Raising a lower bound with T1 and T2 operators, a few at a time: two S–H σ bonds and one lone pair of the sulfonium ion with the three bonds at S each 16° out of plane

The sulfonium ion (H₃S⁺, SMILES [SH3+]), with the three bonds at S each 16° out of plane. Bond lengths in Å: S–H2, S–H3 1.36. We keep 6 electrons in 5 localized RHF/cc-pVDZ orbitals, and freeze the other 12. Filled in the mean field: 1 = σ(S–H2), 2 = σ(S–H3), 3 = sp(S). Empty: 4 = σ*(S–H2), 5 = σ*(S–H3).

Let a_p and b_p remove an up and a down electron from orbital p, and E_pq = a_p†a_q + b_p†b_q. Then H = Σ h_pq E_pq + ½ Σ (pq|rs) (E_pq E_rs − δ_qr E_ps) is defined by these rounded integrals, with h_pq = h_qp and (pq|rs) = (qp|rs) = (rs|pq). Any others are set to zero. That can drop small repulsion integrals. With that and the rounding, this H is only a model of the active space. Energies are in millihartree.
h11 = −3158, h22 = −3157, h33 = −2894, h44 = −2306, h55 = −2306, h12 = −146, h13 = −147, h14 = −234, h15 = −44, h23 = −147, h24 = −45, h25 = −234, h34 = −47, h35 = −47, h45 = −24
(11|11) = 649, (11|22) = 357, (11|33) = 397, (11|44) = 553, (11|55) = 340, (22|22) = 649, (22|33) = 397, (22|44) = 340, (22|55) = 553, (33|33) = 563, (33|44) = 374, (33|55) = 374, (44|44) = 547, (44|55) = 319, (55|55) = 547
(12|12) = 14, (13|13) = 26, (14|14) = 127, (15|15) = 18, (23|23) = 26, (24|24) = 18, (25|25) = 127, (34|34) = 26, (35|35) = 26, (45|45) = 13
(11|12) = 16, (11|13) = 18, (11|14) = −25, (11|23) = −9, (11|24) = 35, (11|25) = 71, (11|34) = 36, (11|35) = −17, (11|45) = 8, (22|12) = 16, (22|13) = −9, (22|14) = 71, (22|15) = 35, (22|23) = 18, (22|25) = −25, (22|34) = −17, (22|35) = 36, (22|45) = 8, (33|13) = 30, (33|14) = 75, (33|15) = −8, (33|23) = 30, (33|24) = −8, (33|25) = 75, (33|34) = 10, (33|35) = 10, (33|45) = −19, (44|13) = 9, (44|14) = −70, (44|24) = 25, (44|25) = 60, (44|34) = 26, (55|14) = 60, (55|15) = 25, (55|23) = 9, (55|25) = −70, (55|35) = 26
(12|14) = 12, (12|15) = 13, (12|24) = 13, (12|25) = 12, (12|45) = 10, (13|14) = 9, (13|34) = 20, (14|24) = −8, (14|25) = 20, (15|24) = 9, (15|25) = −8, (15|45) = 12, (23|25) = 9, (23|35) = 20, (24|45) = 12, (34|35) = −8

E₀ is the lowest energy of this finite-basis H for N↑ = 3 up and N↓ = 3 down electrons. Write u_p = a_p†a_p and d_p = b_p†b_p for the occupations. ⟨H⟩ is linear in the moments, the expectation values of normal-ordered products, which make up the reduced density matrices (RDMs). As H is real, we can take the state to be real, so that a product and its adjoint have the same moment. We also average every state over exchanging up and down, so that ⟨d1⟩ = ⟨u1⟩ and so on. Minimizing ⟨H⟩ over all values of the moments that meet a chosen set of necessary conditions is a semidefinite program, and gives a lower bound (the variational 2-RDM method, or bootstrap).

The N-representability conditions that we impose are:
- Sum rules: ⟨(N↑ − 3)X⟩ = ⟨(N↓ − 3)X⟩ = 0, where X is 1, a_p†a_q or b_p†b_q.
- The square O†O has ⟨O†O⟩ ≥ 0 for every real combination O of the operators in a chosen basis, so that their moment matrix ⟨A†B⟩ is positive semidefinite. It has a block for each way of changing N↑ and N↓, up to exchanging them: a†a (with b†b and 1), a†b, aa, ba, a†a†, a†b†, a and a†. Complete blocks give the P (pair), Q (hole pair) and G (particle–hole) conditions.

For a cubic operator O, the three-body terms cancel in the anticommutator {O†, O} = O†O + OO†, which we take as its square. So ⟨{O†, O}⟩ ≥ 0 is one more condition on the same moments (Erdahl). Cubic operators in the basis get blocks of their own, with entries ⟨{A†, B}⟩. The blocks are a†aa (with b†ba) and b†aa, which if complete give the T2 condition, and aaa and baa, which give T1. As in the T2′ condition, block a†aa can also take linear operators L′ and L″, through ⟨(O + L′)†(O + L′) + (O + L″)(O + L″)†⟩ ≥ 0.

This H is small enough to diagonalize, so we do that first. To make a trial state, we take the main kets of the exact lowest state, and optimize and round their amplitudes. This trial state, which we don't normalize, gives an upper bound. In its kets, pq creates the singlet pair a_p†b_q† + a_q†b_p†, and pp creates a_p†b_p†.
ψ = 1000|11 22 33⟩ − 91|11 33 55⟩ − 91|22 33 44⟩ − 20|11 22 55⟩ + 19|11 22 34⟩ + 19|11 22 35⟩ − 19|11 22 44⟩ − 12|11 23 55⟩ − 12|12 33 44⟩ − 12|12 33 55⟩ − 12|13 22 44⟩ − 9|11 33 44⟩ − 9|22 33 55⟩ + 8|11 22 45⟩ + 8|12 33 45⟩ + 8|33 44 55⟩ − 7|11 25 33⟩ − 7|14 22 33⟩ − 4|14 25 33⟩ + 3|11 24 33⟩ + 2|11 44 55⟩ + 2|22 44 55⟩ − |11 33 45⟩ + |13 44 55⟩ + |15 33 44⟩ + |23 44 55⟩ + |24 33 55⟩
Its energy is U ≈ −12111.353, and its correlation energy, counted from its first ket, is 26. The orbitals hold 1.98, 1.98, 2.00, 0.02 and 0.02 electrons. By the gap we mean U minus the lower bound, and by a gain or loss a rise or fall of the lower bound. We also use E₀ to judge our progress and decide when to stop.

We start with every linear and quadratic operator in the basis. The bound is then −12112.433.

At each step we look for single operators or small groups that would rule out the current minimizer, and shortlist them, mainly by cheap estimates that use ψ. We try each candidate by solving again, and keep the one that raises the bound most per operator. Those that we show or work through are picked afterwards: the winner, and a sample that favours large gains and violations. Choices are made before rounding, and ties or very near ties are broken arbitrarily. Gains, losses and computed bounds follow from the rounded gaps, so a very small gain or loss shows as zero. Moments, matrix entries, weights and other diagnostics are each rounded from unrounded values, so they can disagree in the last digits, or show as zero when small. Numbers are computed in floating point unless they are called proved. Proved bounds are rounded outwards, and the windows between them come from the printed numbers, as do percentages. By the minimizer we mean the optimal moments, taken near their analytic centre if they aren't unique.

In tables, O combines the new operators, and perhaps some already in the basis, so that its square has a negative average at the minimizer.

Steps 1 to 6, showing only what we keep:
step | gap | add | O | ⟨{O†, O}⟩ | in ψ | gain
1 | 1.080 | b4a4a1, b5a5a1, b5a4a2, b4a5a2 | b4a4a1 − b5a4a2 − b4a5a2 − 0.5 b5a5a1 | −0.0026 | 0.0012 | 0.258
2 | 0.822 | b4a4a3 | b4a4a1 − 0.6 b5a4a2 − 0.6 b4a5a2 − 0.3 b5a5a1 − 0.2 b4a4a3 | −0.00030 | 0.00045 | 0.067
3 | 0.755 | b3a3a1 | b4a4a1 − 0.4 b4a5a2 − 0.2 b5a5a1 − 0.13 b4a4a3 + 0.02 b3a3a1 | −0.00014 | 0.00029 | 0.080
4 | 0.675 | b3a3a2 | b5a4a2 + b4a5a2 − 0.8 b4a4a1 + 0.4 b5a5a1 + 0.1 b4a4a3 − 0.02 b3a3a2 | −0.00011 | 0.00033 | 0.035
5 | 0.640 | b1a2a1 | b4a4a1 − 0.4 b4a5a2 − 0.14 b5a5a1 − 0.13 b4a4a3 + 0.017 b3a3a1 − 0.01 b1a2a1 | −0.000039 | 0.00010 | 0.030
6 | 0.610 | b5a2a1 | (no short one found with round coefficients and a sizeable violation) | – | – | 0.027

The dual solution is a certificate: it writes ⟨H⟩ as the bound plus nonnegative terms, such as weighted squares. A term's slack is its value in ψ, so the slacks add up to the gap and show where the bound, or ψ, falls short. In a tight certificate, an operator's square can therefore have a large weight only if the operator nearly annihilates ψ. A certificate's split into squares isn't unique, so squares that we quote in different places can come from different splits. If a square averages to −v at the minimizer, forcing it up to zero should raise the bound by about kv²/2, where k is its stiffness. A new operator often gains more than that, since it allows other squares too. One extra solve gives the stiffness of every square: 1/k = gᵀ(∇²Φ)⁻¹g, where g is the gradient of that average with respect to the independent moments, and Φ = −μ Σ log det is the interior-point solver's barrier, summed over the blocks and scalar inequalities, at the central path's point with μ = gap/200.

Step 7. The gap is 0.583. We try 28 candidates, and show 10.
Slack in each block or other part of the certificate, leaving out any that rounds to zero: a†a 0.27, a†b 0.07, ba 0.03, a†a† 0.05, a†b† 0.11, baa 0.05.
add | lowest eigenvector of the enlarged matrix | eigenvalue −v | eigenvector's square in ψ | k | kv²/2 | gain
b4†a5a4, b5†a5a4 | 0.8 b4†a5a4 − 0.7 b5†a5a4 | −0.000016 | 0.00011 | 320000 | <0.001 | 0.000
b4a2a1 | 0.8 b4a4a1 − 0.4 b4a5a2 − 0.3 b5a4a2 + 0.2 b4a2a1 + … | −0.000024 | 0.000077 | 2300000 | 0.001 | 0.003
b3a4a1 | 0.8 b4a4a1 − 0.4 b4a5a2 − 0.3 b5a4a2 + 0.2 b3a4a1 + … | −0.0000065 | 0.000072 | 6000000 | <0.001 | 0.001
b5a4a1 | 0.8 b4a4a1 − 0.5 b5a4a1 − 0.3 b4a5a2 − 0.2 b5a4a2 + … | −0.00011 | 0.000023 | 360000 | 0.002 | 0.004
b5a3a2 | 0.8 b4a4a1 − 0.5 b4a5a2 − 0.4 b5a4a2 − 0.1 b5a3a2 + … | −0.000010 | 0.000062 | 7000000 | <0.001 | 0.001
b5a3a2, b4a4a2, b5a5a2 | 0.6 b4a4a1 − 0.6 b5a5a2 − 0.4 b5a3a2 + 0.3 b5a2a1 + … | −0.00018 | 0.00017 | 560000 | 0.009 | 0.030
b4a4a2 | 0.9 b4a4a1 − 0.3 b4a5a2 − 0.2 b5a4a2 + 0.1 b4a4a2 + … | −0.000080 | 0.000043 | 3800000 | 0.012 | 0.023
b1a5a2 | 0.8 b4a4a1 − 0.5 b4a5a2 − 0.3 b5a4a2 − 0.07 b1a5a2 + … | −0.0000063 | 0.000066 | 65000000 | 0.001 | 0.003
b4a5a3 | 0.7 b4a4a1 − 0.5 b4a5a2 − 0.3 b5a4a2 + 0.2 b4a5a3 + … | −0.000026 | 0.000078 | 4400000 | 0.001 | 0.005
b2a5a4 | 0.8 b4a4a1 − 0.4 b4a5a2 − 0.3 b5a4a2 − 0.1 b2a5a4 + … | −0.0000073 | 0.000060 | 24000000 | 0.001 | 0.003
We keep b4a4a2, which takes three electrons from σ(S–H3) and σ*(S–H2). Since b4a4a2 takes an electron from the nearly empty σ*(S–H2), and its adjoint puts an electron into the nearly full σ(S–H3), both nearly annihilate ψ, and its square averages to only 0.017 there. The new certificate has b4a4a2 in the square of b4a4a1 − 0.56 b4a5a2 − 0.39 b5a4a2 + 0.05 b4a4a2 + …, with weight 545.

Step 8. The gap is 0.560. We try 44 candidates, and show 4.
Terms with most slack, taking at most one from each block: the square of a2†a5 + b2†b5 − 0.81 a3†a5 − 0.81 b3†b5 + … with weight 57 has 0.10; the square of a2†a5† − 0.72 a3†a4† + 0.47 a3†a5† + 0.2 a1†a5† + … with weight 141 has 0.034.
Gains from some candidates: b4†a5a4, b5†a5a3 and b5†a5a4 → 0.005; b5a4a1, b5a5a2 and b5a5a3 → 0.032; b4a5a1 → 0.005; b2a5a2, b3a5a2 and b5a5a2 → 0.017.
A larger group can help where its members can't. So when progress is slow, we may also add many of a block's operators at once, and repeatedly drop those that the certificate needs least. Of the groups along the way that are small enough for one step (never over 14) and keep over 15% of the gain that the pruning starts with, we take the one that gains most per operator. Blocks that are hardly violated or lack fewer than four operators are left out. A dash means that the operators added gain too little to be worth pruning, or that pruning left no such group. In block a†aa the pruning starts from only 64 of the missing operators.
block | lowest eigenvalue if complete | missing operators | gain from all | group left by pruning | its gain | per operator
a†aa | −0.0019 | 185 | 0.535 | – | – | –
b†aa | −0.00072 | 50 | 0.476 | – | – | –
baa | −0.00063 | 40 | 0.357 | b2a2a1, b2a5a2, b5a5a2, b3a5a3 | 0.081 | 0.020
We keep b2a2a1, b2a5a2, b5a5a2 and b3a5a3.

Step 9. The gap is 0.479. We try 30 candidates, and show 10.
(a) The minimizer has ⟨u5⟩ = 0.0104 (0.0099 in ψ) and ⟨u4⟩ = 0.01018 (0.00988 in ψ). For A = b5a4a1, B = b5a5a2, C = b4a4a2 and D = b3a3a1,
⟨{A†, A}⟩ = 1 − ⟨u1⟩ − ⟨u4⟩ − ⟨u5⟩ + ⟨u1u4⟩ + ⟨u1d5⟩ + ⟨u4d5⟩ = 0.000237
⟨{A†, B}⟩ = ⟨a1†a4†a5a2⟩ = −0.000044, ⟨{B†, B}⟩ = 1 − ⟨u2⟩ − 2⟨u5⟩ + ⟨u2u5⟩ + ⟨u2d5⟩ + ⟨u5d5⟩ = 0.00112
⟨{A†, C}⟩ = ⟨a1†b5†b4a2⟩ = −0.00182, ⟨{B†, C}⟩ = ⟨a4†b4†b5a5⟩ = 0.00205, ⟨{C†, C}⟩ = 1 − ⟨u2⟩ − 2⟨u4⟩ + ⟨u2u4⟩ + ⟨u2d4⟩ + ⟨u4d4⟩ = 0.0170
⟨{A†, D}⟩ = ⟨a3†b3†b5a4⟩ = 0.0077, ⟨{B†, D}⟩ = 0, ⟨{C†, D}⟩ = 0, ⟨{D†, D}⟩ = 1 − ⟨u1⟩ − 2⟨u3⟩ + ⟨u1u3⟩ + ⟨u1d3⟩ + ⟨u3d3⟩ = 0.99
So O = A − 0.2B + 0.13C − 0.01D has ⟨{O†, O}⟩ = −0.000048, against 0.000036 in ψ.
Adding b5a4a1 would give the enlarged matrix the lowest eigenvalue −0.00014, whose eigenvector's square has stiffness 850000, which suggests a gain of 0.008. It gains 0.019.
(b) The minimizer has ⟨u4d5⟩ = 0.0013 (0.0003 in ψ). For A = b4†a5a4 and B = b5†a5a4,
⟨{A†, A}⟩ = ⟨u4⟩ + ⟨u4u5⟩ − ⟨u4d4⟩ − ⟨u4d5⟩ = 0.00038
⟨{A†, B}⟩ = ⟨a4†a5⟩ − ⟨d4a4†a5⟩ − ⟨d5a4†a5⟩ = 0.000481, ⟨{B†, B}⟩ = ⟨u5⟩ + ⟨u4u5⟩ − ⟨u4d5⟩ − ⟨u5d5⟩ = 0.00048
So O = A − 0.9B has ⟨{O†, O}⟩ = −0.00010, against 0.00019 in ψ.
Adding b4†a5a4 and b5†a5a4 would give eigenvalue −0.000055 and stiffness 380000, so we expect 0.001. They gain 0.000.
Gains from other candidates: b4a3a1 → 0.000; b3a4a1 → 0.001; b4a5a1 → 0.005; b5a3a2 → 0.004; b3a4a2 → 0.002; b1a5a2 → 0.004; b4a5a3 → 0.004; b1a5a4 → 0.006.
We keep b5a4a1, which takes three electrons from σ(S–H2), σ*(S–H2) and σ*(S–H3). Since b5a4a1 takes an electron from the nearly empty σ*(S–H2), and its adjoint puts an electron into the nearly full σ(S–H2), both nearly annihilate ψ, and its square averages to only 0.0002 there. The new certificate has b5a4a1 in the square of b5a5a2 − 0.51 b2a5a2 − 0.45 b5a4a1 − 0.11 b5a2a1 + …, with weight 299, and its cross terms with b5a4a1 supply 31 of the coefficient 92 of ⟨u1a2†a4⟩ in ⟨H⟩.

Step 10. The gap is 0.460. We try 31 candidates, and show 7.
The minimizer has ⟨u4⟩ = 0.01021 (0.00988 in ψ) and ⟨a1†b1†b3a3⟩ = 0.00215 (0.00189 in ψ; coefficient 52 in ⟨H⟩, counting every term with this moment). For A = b1a4a1, B = b3a4a3, C = b4a4a3 and D = b5a4a3,
⟨{A†, A}⟩ = 1 − 2⟨u1⟩ − ⟨u4⟩ + ⟨u1u4⟩ + ⟨u1d1⟩ + ⟨u1d4⟩ = 0.000875
⟨{A†, B}⟩ = ⟨a1†b1†b3a3⟩ = 0.002151, ⟨{B†, B}⟩ = 1 − 2⟨u3⟩ − ⟨u4⟩ + ⟨u3u4⟩ + ⟨u3d3⟩ + ⟨u3d4⟩ = 0.00906
⟨{A†, C}⟩ = ⟨a1†b1†b4a3⟩ = 0.001733, ⟨{B†, C}⟩ = −⟨a3†a4⟩ + ⟨d3a3†a4⟩ + ⟨d4a3†a4⟩ = −0.00021, ⟨{C†, C}⟩ = 1 − ⟨u3⟩ − 2⟨u4⟩ + ⟨u3u4⟩ + ⟨u3d4⟩ + ⟨u4d4⟩ = 0.00944
⟨{A†, D}⟩ = ⟨a1†b1†b5a3⟩ = 0.000176, ⟨{B†, D}⟩ = −⟨a3†a5⟩ + ⟨d3a3†a5⟩ + ⟨d4a3†a5⟩ = −0.00025, ⟨{C†, D}⟩ = −⟨a4†a5⟩ + ⟨d3a4†a5⟩ + ⟨d4a4†a5⟩ = −0.00018, ⟨{D†, D}⟩ = 1 − ⟨u3⟩ − ⟨u4⟩ − ⟨u5⟩ + ⟨u3u4⟩ + ⟨u3d5⟩ + ⟨u4d5⟩ = 0.00112
So O = A − 0.25B − 0.2C − 0.2D has ⟨{O†, O}⟩ = −0.000036, against 0.00025 in ψ.
Adding b1a4a1, b3a4a3 and b5a4a3 would give eigenvalue −0.00024 and stiffness 970000, so we expect 0.028. They gain 0.037, and separately they gain 0.015, 0.001 and 0.006.
Other candidates:
add | eigenvector | −v | in ψ | k | kv²/2 | gain
b4†a5a4, b5†a5a4 | 0.7 b4†a5a4 − 0.7 b5†a5a4 | −0.000089 | 0.00011 | 410000 | 0.002 | 0.002
b1a4a1 | 0.8 b4a4a1 − 0.3 b4a5a2 − 0.3 b1a4a1 + 0.3 b5a4a1 + … | −0.000054 | 0.000080 | 3300000 | 0.005 | 0.015
b1a4a1, b2a4a1, b3a4a3 | 0.7 b1a4a1 − 0.6 b4a4a1 + 0.2 b5a4a2 − 0.2 b5a4a1 + … | −0.00024 | 0.00011 | 960000 | 0.028 | 0.045
b1a4a1, b3a4a3 | 0.7 b1a4a1 − 0.6 b4a4a1 − 0.2 b5a4a1 + 0.2 b5a4a2 + … | −0.00018 | 0.00012 | 1100000 | 0.018 | 0.032
b3a4a1 | 0.6 b5a5a2 − 0.5 b5a4a1 + 0.4 b4a4a1 + 0.3 b3a4a1 + … | −0.000020 | 0.000057 | 3500000 | 0.001 | 0.004
b1a5a1 | 0.6 b5a5a2 − 0.5 b2a5a2 + 0.3 b4a5a2 + 0.03 b1a5a1 + … | −0.000016 | 0.000061 | 30000000 | 0.004 | 0.006
We keep b1a4a1 and b3a4a3.

Step 11. The gap is 0.428. We try 31 candidates, and show 9.
add | eigenvector | −v | in ψ | k | kv²/2 | gain
b4†a5a4, b5†a5a4 | 0.7 b4†a5a4 − 0.7 b5†a5a4 | −0.000081 | 0.00011 | 470000 | 0.002 | 0.002
b1a3a1 | 0.6 b5a4a1 − 0.5 b5a5a2 + 0.3 b5a4a2 − 0.019 b1a3a1 + … | −0.000015 | 0.000048 | 2400000 | <0.001 | 0.002
b2a4a1 | 0.6 b4a4a1 − 0.5 b1a4a1 + 0.3 b5a4a1 + 0.2 b2a4a1 + … | −0.000060 | 0.000084 | 3100000 | 0.006 | 0.013
b3a4a1 | 0.5 b5a4a1 − 0.5 b4a4a1 − 0.5 b3a4a1 + 0.3 b4a5a2 + … | −0.000060 | 0.000092 | 1000000 | 0.002 | 0.005
b4a5a1 | 0.6 b4a5a1 + 0.6 b4a4a1 + 0.4 b5a4a1 + 0.2 b4a4a2 + … | −0.00013 | 0.000066 | 620000 | 0.005 | 0.010
b2a4a2 | 0.8 b1a4a1 − 0.4 b5a4a1 − 0.3 b4a4a1 − 0.05 b2a4a2 + … | −0.000033 | 0.000086 | 2200000 | 0.001 | 0.004
b5a4a3 | 0.7 b1a4a1 − 0.4 b4a4a1 + 0.3 b4a5a2 − 0.2 b5a4a3 + … | −0.000044 | 0.00015 | 2400000 | 0.002 | 0.005
b4a5a3 | 0.6 b4a5a2 − 0.4 b5a5a2 + 0.4 b5a4a2 − 0.2 b4a5a3 + … | −0.000021 | 0.000048 | 2700000 | 0.001 | 0.003
b5a5a3 | 0.6 b5a5a2 − 0.5 b4a5a2 + 0.3 b2a5a2 − 0.2 b5a5a3 + … | −0.000089 | 0.000055 | 1400000 | 0.006 | 0.014
We keep b5a5a3, which takes three electrons from sp(S) and σ*(S–H3).

Step 12. The gap is 0.414. We try 36 candidates, and show 4.
Gains from some candidates: b2†a4a2, b4†a5a4 and b5†a5a4 → 0.003; b2a4a1 → 0.009; b4a5a1 → 0.009; b5a4a3 → 0.002.
We again add many operators at once and prune them. In block a†aa the pruning starts from only 64 of the missing operators.
block | lowest eigenvalue if complete | missing operators | gain from all | group left by pruning | its gain | per operator
a†aa | −0.0017 | 185 | 0.389 | – | – | –
b†aa | −0.00058 | 50 | 0.336 | – | – | –
baa | −0.00044 | 32 | 0.211 | b1a3a1, b2a4a1, b4a5a1, b2a3a2, b4a3a2, b1a5a2, b3a5a2, b1a5a4, b3a5a4, b4a5a4, b5a5a4 | 0.114 | 0.010
We keep b1a3a1, b2a4a1, b4a5a1, b2a3a2, b4a3a2, b1a5a2, b3a5a2, b1a5a4, b3a5a4, b4a5a4 and b5a5a4.

Step 13. The gap is 0.300. We try 27 candidates.
Terms with most slack: the square of a3†a4 + b3†b4 − 0.89 a3†a5 − 0.89 b3†b5 + … with weight 50 has 0.05; the square of b4a4a1 − 0.93 b1a4a1 + 0.92 b2a5a2 − 0.9 b4a5a2 + … with weight 93 has 0.027.
As a check, we then solve for each operator not yet in block baa, with these gains: b3a2a1 → 0.005; b4a2a1 → 0.007; b2a3a1 → 0.001; b4a3a1 → 0.003; b5a3a1 → 0.006; b3a4a1 → 0.007; b1a5a1 → 0.004; b2a5a1 → 0.004; b3a5a1 → 0.007; b1a3a2 → 0.000; b5a3a2 → 0.001; b1a4a2 → 0.002; b2a4a2 → 0.005; b3a4a2 → 0.002; b1a4a3 → 0.000; b2a4a3 → 0.001; b5a4a3 → 0.004; b1a5a3 → 0.003; b2a5a3 → 0.002; b4a5a3 → 0.005; b2a5a4 → 0.013.
The best of these is also the best of our candidates. We keep b2a5a4, which takes three electrons from σ(S–H3), σ*(S–H2) and σ*(S–H3).

Step 14. The gap is 0.287. We try 37 candidates, and show 7.
add | eigenvector | −v | in ψ | k | kv²/2 | gain
b3a2a1 | 0.5 b5a4a1 + 0.4 b4a5a1 + 0.4 b4a4a1 + 0.005 b3a2a1 + … | −0.000012 | 0.000030 | 12000000 | 0.001 | 0.003
b2a3a1, b2a5a1, b3a5a1 | 0.6 b4a5a1 − 0.5 b2a5a1 − 0.3 b5a5a2 − 0.2 b2a4a1 + … | −0.00016 | 0.00011 | 500000 | 0.006 | 0.014
b3a4a1 | 0.7 b4a4a1 − 0.4 b1a4a1 + 0.4 b5a5a2 + 0.3 b3a4a1 + … | −0.000030 | 0.000048 | 4600000 | 0.002 | 0.006
b2a5a1 | 0.5 b2a5a2 + 0.4 b4a5a1 − 0.3 b5a5a2 − 0.2 b2a5a1 + … | −0.000038 | 0.000063 | 1700000 | 0.001 | 0.004
b2a5a1, b5a4a3 | 0.4 b2a5a2 − 0.4 b1a4a1 − 0.4 b3a5a4 + 0.3 b5a4a3 + … | −0.000084 | 0.000090 | 1300000 | 0.005 | 0.011
b1a4a2 | 0.5 b1a4a1 − 0.4 b4a4a1 − 0.3 b5a4a2 − 0.1 b1a4a2 + … | −0.000019 | 0.000061 | 4300000 | 0.001 | 0.002
b1a5a3 | 0.8 b1a5a4 − 0.3 b5a4a2 − 0.3 b3a5a4 + 0.1 b1a5a3 + … | −0.000051 | 0.000085 | 1200000 | 0.002 | 0.002
We keep b3a4a1, which takes three electrons from σ(S–H2), sp(S) and σ*(S–H2).

Step 15. The gap is 0.281. We try 32 candidates, and show 7.
add | eigenvector | −v | in ψ | k | kv²/2 | gain
b2a3a1, b2a5a1, b3a5a1 | 0.6 b4a5a1 − 0.5 b2a5a1 + 0.3 b2a5a2 − 0.3 b5a5a2 + … | −0.00015 | 0.00011 | 500000 | 0.006 | 0.014
b2a5a1, b3a5a1, b5a4a3 | 0.5 b4a5a1 + 0.3 b2a5a2 − 0.3 b2a5a1 − 0.3 b1a4a1 + … | −0.00011 | 0.00011 | 900000 | 0.005 | 0.018
b2a5a1, b5a4a3 | 0.4 b2a5a2 − 0.4 b1a4a1 − 0.3 b3a5a4 + 0.3 b5a4a3 + … | −0.000080 | 0.000086 | 1600000 | 0.005 | 0.012
b3a5a1 | 0.7 b4a5a1 + 0.4 b5a4a1 − 0.4 b3a5a2 + 0.1 b3a5a1 + … | −0.000047 | 0.000064 | 2300000 | 0.003 | 0.005
b5a3a2 | 0.6 b5a5a3 − 0.5 b4a4a3 + 0.4 b5a4a1 + 0.2 b5a3a2 + … | −0.000014 | 0.000032 | 3800000 | <0.001 | 0.001
b5a4a3 | 0.4 b5a4a1 + 0.4 b5a4a2 + 0.3 b3a5a4 − 0.3 b5a4a3 + … | −0.000033 | 0.000072 | 2700000 | 0.001 | 0.004
b1a5a3 | 0.8 b1a5a4 − 0.3 b5a4a2 − 0.3 b3a5a4 + 0.09 b1a5a3 + … | −0.000050 | 0.000084 | 1100000 | 0.001 | 0.002
We keep b2a5a1, b3a5a1 and b5a4a3.

Step 16. The gap is 0.263. We try 22 candidates, and show 6.
Gains from some candidates: b2a3a1 and b2a4a3 → 0.004; b5a3a2 → 0.003; b1a4a2, b3a4a2, b2a4a3, b1a5a3 and b4a5a3 → 0.027; b1a4a2, b3a4a2, b2a4a3 and b4a5a3 → 0.018; b1a4a2 and b4a5a3 → 0.009; b2a5a3 → 0.003.
We again add many operators at once and prune them. In block a†aa the pruning starts from only 64 of the missing operators.
block | lowest eigenvalue if complete | missing operators | gain from all | group left by pruning | its gain | per operator
a†aa | −0.0010 | 185 | 0.238 | – | – | –
b†aa | −0.00032 | 50 | 0.197 | – | – | –
baa | −0.00017 | 16 | 0.060 | b1a4a2, b3a4a2, b2a4a3, b1a5a3, b4a5a3 | 0.027 | 0.0054
We keep b1a4a2, b3a4a2, b2a4a3, b1a5a3 and b4a5a3.

Steps 17 to 19, showing only what we keep:
step | gap | add | O | ⟨{O†, O}⟩ | in ψ | gain
17 | 0.236 | b4a3a1 | (no short one found with round coefficients and a sizeable violation) | – | – | 0.005
18 | 0.231 | b3a2a1 | (no short one found with round coefficients and a sizeable violation) | – | – | 0.005
19 | 0.226 | b5a3a1, b5a3a2 | (no short one found with round coefficients and a sizeable violation) | – | – | 0.008

At steps 7, 9, 11, 14 and 18 we also tried adding many operators at once and pruning them, but got no better small group. With 43 operators added, the bound is −12111.571 and the gap is 0.218. We stop here to keep the program small.

To judge what completing one block would gain, we can add up kv²/2 over the negative eigenvectors that it would have at the last minimizer:
block | lowest eigenvalue | Σ kv²/2 | gain
a†aa | −0.00082 | 0.88 | 0.194
b†aa | −0.00024 | 0.18 | 0.155
aaa | 0 | 0 | 0.000
baa | −0.000070 | 0.009 | 0.015
Completing every cubic block would leave a gap of 0.024.

The sum-of-squares certificate for the conditions that we chose, rounded to rational numbers and verified in exact arithmetic, proves E₀ ≥ −12111.572. These are some of its main squares:
weight | operator | slack
336 | b1†b4 + 0.69 a1†a4 + 0.17 b2†b5 + 0.15 b3†b4 + … | 0.017
331 | a2†a5 + 0.73 b2†b5 + 0.14 a3†a5 + 0.13 a1†a4 + … | 0.017
377 | b5a5a2 + 0.47 b4a4a1 − 0.46 b5a4a1 − 0.4 b2a5a2 + … | 0.020
286 | b4a4a1 − 0.53 b4a5a2 − 0.51 b1a4a1 + 0.36 b4a4a3 + … | 0.023
110 | b5a5a3 − 0.89 b4a4a3 − 0.47 b1a5a4 + 0.46 b5a4a1 + … | 0.006
89 | b4a5a2 + 0.58 b2a5a4 + 0.58 b5a4a2 + 0.55 b5a4a1 + … | 0.015

With the trial state, we have proved −12111.572 ≤ E₀ ≤ −12111.352, a window of 0.220, or 0.85% of ψ's correlation energy. Our earlier diagonalization gave E₀ ≈ −12111.377, so the lower bound is off by 0.195 and the upper by 0.025.